Boundary terms in a cluster bound for the ionic Hubbard model on a chain with four-rings and four sites per cell at n = 1

Spin-½ electrons move on an infinite one-dimensional lattice with sites A, B, C and D in each cell. Each cell's bonds, with the far end's cell offset in brackets, are of seven types:
  α: A–B
  β: A–D
  γ: B–C
  δ: C–D
  ζ: A–D(1)
  θ: B–C(1)
  ι: D–C(1)
Coordination numbers are 3 for A and B, and 4 for C and D.

  H = −Σ_bonds t T_ij + Σ_sites [(U/2) q_i² + ε q_i],

with T_ij = Σ_σ (c†_iσ c_jσ + h.c.) and q_i = n_i − 1. Here t = 1 and U = 4; ε = 1 on A and C; ε = −1 on B and D. There is n = 1 electron per site, and e is the ground-state energy per site.

Take the clusters I = A0 B0 C0 D0 C1 and II = A0 B0 D0 C1 D1, with sites numbered 1 to 5 in that order. Sites are named by position, so B1 is site B of cell 1. Which equalities between the means of equivalent operators raise their lower bound on e most, starting from equal weights?

Bounds are rounded outwards (lower ones down, upper ones up). Gaps and percentages come from the printed numbers.

Averaging a ground state over the lattice's symmetries keeps its energy and gives equivalent terms equal means. So if a cluster operator h has the same total coefficient, for each type of term, as one cell of H − μ Σ q_i, then 4e = ⟨h⟩, which is at least the lowest level λ of h over all sectors of particle number and Sᶻ. Each bound has its own best μ, and a cluster's means refer to a mixture of the lowest states of h with the right density. Cluster I has the bonds α 12, β 14, γ 23, δ 34, θ 25, ι 45. Cluster II has the bonds α 12, β 13, δ 45, ζ 15, θ 24, ι 34. Equal weights on all their symmetric copies give
  h on I = −0.5(T_12 + T_14 + T_25 + T_34 + T_45) − T_23 + (q_1² + q_2²) + (2/3)(q_3² + q_4² + q_5²) + 0.5 q_1 − 0.5 q_2 + (1/3)(q_3 + q_5) − (1/3) q_4 − μ[0.5(q_1 + q_2) + (1/3)(q_3 + q_4 + q_5)],
  h on II = −0.5(T_12 + T_13 + T_24 + T_34 + T_45) − T_15 + (q_1² + q_2²) + (2/3)(q_3² + q_4² + q_5²) + 0.5 q_1 − 0.5 q_2 + (1/3) q_4 − (1/3)(q_3 + q_5) − μ[0.5(q_1 + q_2) + (1/3)(q_3 + q_4 + q_5)],
and, adding the two λ, e ≥ −1.1570 at μ ≈ 0.00. The largest sector has 100 states. Some of the means that should agree are (uncertified)
  q_1² in I 0.144, q_1² in II 0.349;
  q_1 in I −0.074, q_1 in II −0.179;
  q_2² in I 0.349, q_2² in II 0.144;
  q_2 in I 0.179, q_2 in II 0.074;
  q_3² in I 0.342, q_5² in I 0.195, q_4² in II 0.288;
  q_3 in I −0.181, q_5 in I −0.099, q_4 in II −0.175;
  q_4² in I 0.288, q_3² in II 0.195, q_5² in II 0.342;
  q_4 in I 0.175, q_3 in II 0.099, q_5 in II 0.181;
  T_14 in I 0.955, T_13 in II 0.213;
  T_25 in I 0.213, T_24 in II 0.955.

Upper bounds come from trial states. Uncorrelated sites, filled at random so as to minimize just the on-site terms, have energy 0. A Hartree–Fock state (local spins up to 0.35, hardly any net spin) gives e ≤ −0.7452. Matrix-product states of bond dimension 16, 40 and 100 give e ≤ −0.7948, −0.8202 and −0.8255. A gap is the distance from a lower bound to −0.8255, relative to the energy 0.8255 gained over the uncorrelated sites.

If operators F and G are equivalent in the lattice, a multiple of F − G may be added to h, and the best one forces ⟨F⟩ = ⟨G⟩. We write S_i for the spin at i, Y_ij = Σ_σ (c†_iσ c_jσ + h.c.)(n_i,−σ − n_j,−σ)² and S_ij = ½ c†_i σ c_j + h.c. (σ being the Pauli matrices). For the five types of operator whose means disagree most, among simple ones on up to three orbitals, imposing just the most violated relation gives
  T_14 in I − T_13 in II, with mean 0.742: e ≥ −1.1442;
  T_24 in II − T_25 in I, with mean 0.742: e ≥ −1.1442;
  Y_14 in I − Y_13 in II, with mean 0.721: e ≥ −1.1433;
  Y_24 in II − Y_25 in I, with mean 0.721: e ≥ −1.1433;
  q_1² T_34 in II − q_1² T_45 in I, with mean 0.323: e ≥ −1.1440.
Each step below makes such trials and keeps the best, reoptimizing all coefficients. An arrow is a translation, and ~ another symmetry.
step | F | G | their sites | ⟨F⟩, ⟨G⟩ before | both after | lower bound | its rise as a share of the starting gap
1 | Y_14 in I | Y_13 in II | A0 D0 → A0 D0 | 0.865, 0.144 | 0.319 | −1.1433 | 4.1%
2 | q_2² T_45 in I | q_2² T_34 in II | B0 D0 C1 → B0 D0 C1 | 0.517, 0.069 | 0.171 | −1.1139 | 8.9%
3 | q_1² T_24 in II | q_1² T_25 in I | A0 B0 C1 → A0 B0 C1 | 0.434, 0.009 | 0.102 | −1.0959 | 5.4%
4 | S_5·S_24 in I | S_4·S_23 in II | C1 B0 D0 → C1 B0 D0 | 0.197, −0.097 | 0.043 | −1.0873 | 2.6%
5 | q_1² in II | q_1² in I | A0 → A0 | 0.342, 0.139 | 0.292 | −1.0774 | 3.0%
6 | S_3·S_14 in II | S_4·S_15 in I | D0 A0 C1 → D0 A0 C1 | 0.111, −0.183 | 0.021 | −1.0699 | 2.3%
7 | q_2 T_34 in II | q_2 T_45 in I | B0 D0 C1 → B0 D0 C1 | 0.344, 0.177 | 0.241 | −1.0633 | 2.0%
8 | q_1 in II | q_1 in I | A0 → A0 | −0.094, −0.236 | −0.147 | −1.0556 | 2.3%
9 | S_2·S_5 in I | S_2·S_4 in II | B0 C1 → B0 C1 | −0.075, −0.321 | −0.114 | −1.0486 | 2.1%
10 | q_3² in I | q_5² in I | C0 → C1 | 0.316, 0.161 | 0.263 | −1.0434 | 1.6%
11 | Y_34 in II | Y_45 in I | D0 C1 → D0 C1 | 1.433, 1.261 | 1.361 | −1.0422 | 0.4%
12 | Y_24 in II | Y_25 in I | B0 C1 → B0 C1 | 0.384, 0.255 | 0.295 | −1.0407 | 0.5%
13 | q_5² in II | q_3² in II | D1 → D0 | 0.292, 0.223 | 0.259 | −1.0391 | 0.5%
14 | q_2² in I | q_2² in II | B0 → B0 | 0.293, 0.239 | 0.284 | −1.0356 | 1.1%
15 | q_2 in II | q_2 in I | B0 → B0 | 0.186, 0.139 | 0.160 | −1.0325 | 0.9%

Steps 1, 2, 3, 4, 6, 7, 9, 11 and 12 bring in operators that h did not contain. Rounded to three decimals, the final certificate, at μ = 0.001, adds to h
  0.182(Y_14 in I − Y_13 in II) + 0.019(q_2² T_45 in I − q_2² T_34 in II) + 0.011(q_1² T_24 in II − q_1² T_25 in I) + 0.289(S_5·S_24 in I − S_4·S_23 in II) + 0.959(q_1² in II − q_1² in I) + 0.27(S_3·S_14 in II − S_4·S_15 in I) − 0.012(q_2 T_34 in II − q_2 T_45 in I) + 0.487(q_1 in II − q_1 in I) + 0.073(S_2·S_5 in I − S_2·S_4 in II) + 0.132(q_3² in I − q_5² in I) + 0.018(Y_34 in II − Y_45 in I) + 0.162(Y_24 in II − Y_25 in I) + 0.149(q_5² in II − q_3² in II) + 0.926(q_2² in I − q_2² in II) + 0.502(q_2 in II − q_2 in I).
With 0, 1, 2, … electrons the lowest levels are about 4.62, 1.16, −0.96, −1.84, −2.095, −2.095, −2.095, −1.76, −0.97, 0.97, 3.31 on I; 3.38, 1.01, −0.93, −1.72, −2.033, −2.035, −2.035, −1.80, −0.92, 1.21, 4.69 on II. The proved minima give e ≥ [−2.0953 − 2.0355]/4 = −1.0327. A separate certificate, not shown, has less rounded coefficients, and its own minima over all particle numbers give −1.0325.

Optimizing the weights of H's terms imposes 17 relations and gives −1.0375. Whole families, with P_ij = c†_i↑ c†_i↓ c_j↓ c_j↑ + h.c., X_ij = Σ_σ (c†_iσ c_jσ + h.c.)(n_i,−σ − ½) and R_kij = c†_k↑ c†_k↓ (c_i↓ c_j↑ + c_j↓ c_i↑) + h.c., add to that:
family | more relations | lower bound | share of that gap closed
+ S_k·S_ij | 12 | −1.0281 | 4.4%
+ X_ij | 14 | −1.0304 | 3.3%
+ q_k² T_ij | 12 | −1.0317 | 2.7%
+ R_kij | 12 | −1.0337 | 1.8%
+ q_k S_i·S_j | 12 | −1.0348 | 1.3%
+ Y_ij | 7 | −1.0363 | 0.6%
+ q_k² S_i·S_j | 12 | −1.0368 | 0.3%
+ q_i q_j² | 14 | −1.0368 | 0.3%
+ q_k T_ij | 12 | −1.0371 | 0.2%
+ T_ij | 2 | −1.0371 | 0.2%
+ q_i² q_j² | 7 | −1.0372 | 0.1%
+ q_i q_j | 7 | −1.0372 | 0.1%
+ q_k q_i q_j | 4 | −1.0373 | 0.1%
+ the families on up to two orbitals together | 65 | −1.0264 | 5.2%
The first eight families' largest mismatches at the optimized weights are S_5·S_24 in I 0.050 against S_4·S_23 in II −0.042; X_42 in I 0.117 against X_32 in II 0.054; q_3² T_24 in II 0.056 against q_4² T_25 in I 0.010; R_324 in II −0.015 against R_425 in I −0.065; q_5 S_1·S_4 in I 0.001 against q_4 S_1·S_3 in II −0.010; Y_14 in II 0.070 against Y_15 in I 0.022; q_2² S_1·S_3 in II −0.024 against q_2² S_1·S_4 in I −0.029; q_1 q_3² in II −0.033 against q_1 q_4² in I −0.041.
The families S_i·S_j and P_ij, with 14 relations in all, gain next to nothing alone and have no row. The last row took 2 s from a warm start, and the 15 chosen relations reach 95% of its gain over their starting point.

The gap 0.2009 of the best bound splits among the terms of H by the difference of their uncertified means:
term | coefficient per site | mean in the bound | in the best trial state | part of the gap
q_i² on A | 0.5 | 0.29033 | 0.29714 | 0.0034
q_i on A | 0.25 | −0.16111 | −0.17949 | −0.0046
q_i² on B | 0.5 | 0.29033 | 0.29713 | 0.0034
q_i on B | −0.25 | 0.16112 | 0.17950 | −0.0046
q_i² on C | 0.5 | 0.27149 | 0.31170 | 0.0201
q_i on C | 0.25 | −0.16011 | −0.18115 | −0.0053
q_i² on D | 0.5 | 0.27149 | 0.31168 | 0.0201
q_i on D | −0.25 | 0.16011 | 0.18114 | −0.0053
T_ij on α bonds | −0.25 | 0.58460 | 0.60393 | −0.0048
T_ij on β bonds | −0.25 | 0.33138 | 0.63764 | −0.0766
T_ij on γ bonds | −0.25 | 1.49545 | 1.07799 | 0.1044
T_ij on δ bonds | −0.25 | −0.01818 | 0.20721 | −0.0563
T_ij on ζ bonds | −0.25 | 1.49544 | 1.07817 | 0.1043
T_ij on θ bonds | −0.25 | 0.33137 | 0.63793 | −0.0766
T_ij on ι bonds | −0.25 | 1.49024 | 0.77349 | 0.1792
These approximate parts add up to 0.2008.

Result: −1.0264 ≤ e ≤ −0.8255, a gap of 24%. The lower bound comes from adding the families on up to two orbitals together, by a separate certificate that is not shown. The best mean-field energy found, −0.7452, is too high by 0.0803 to 0.2812.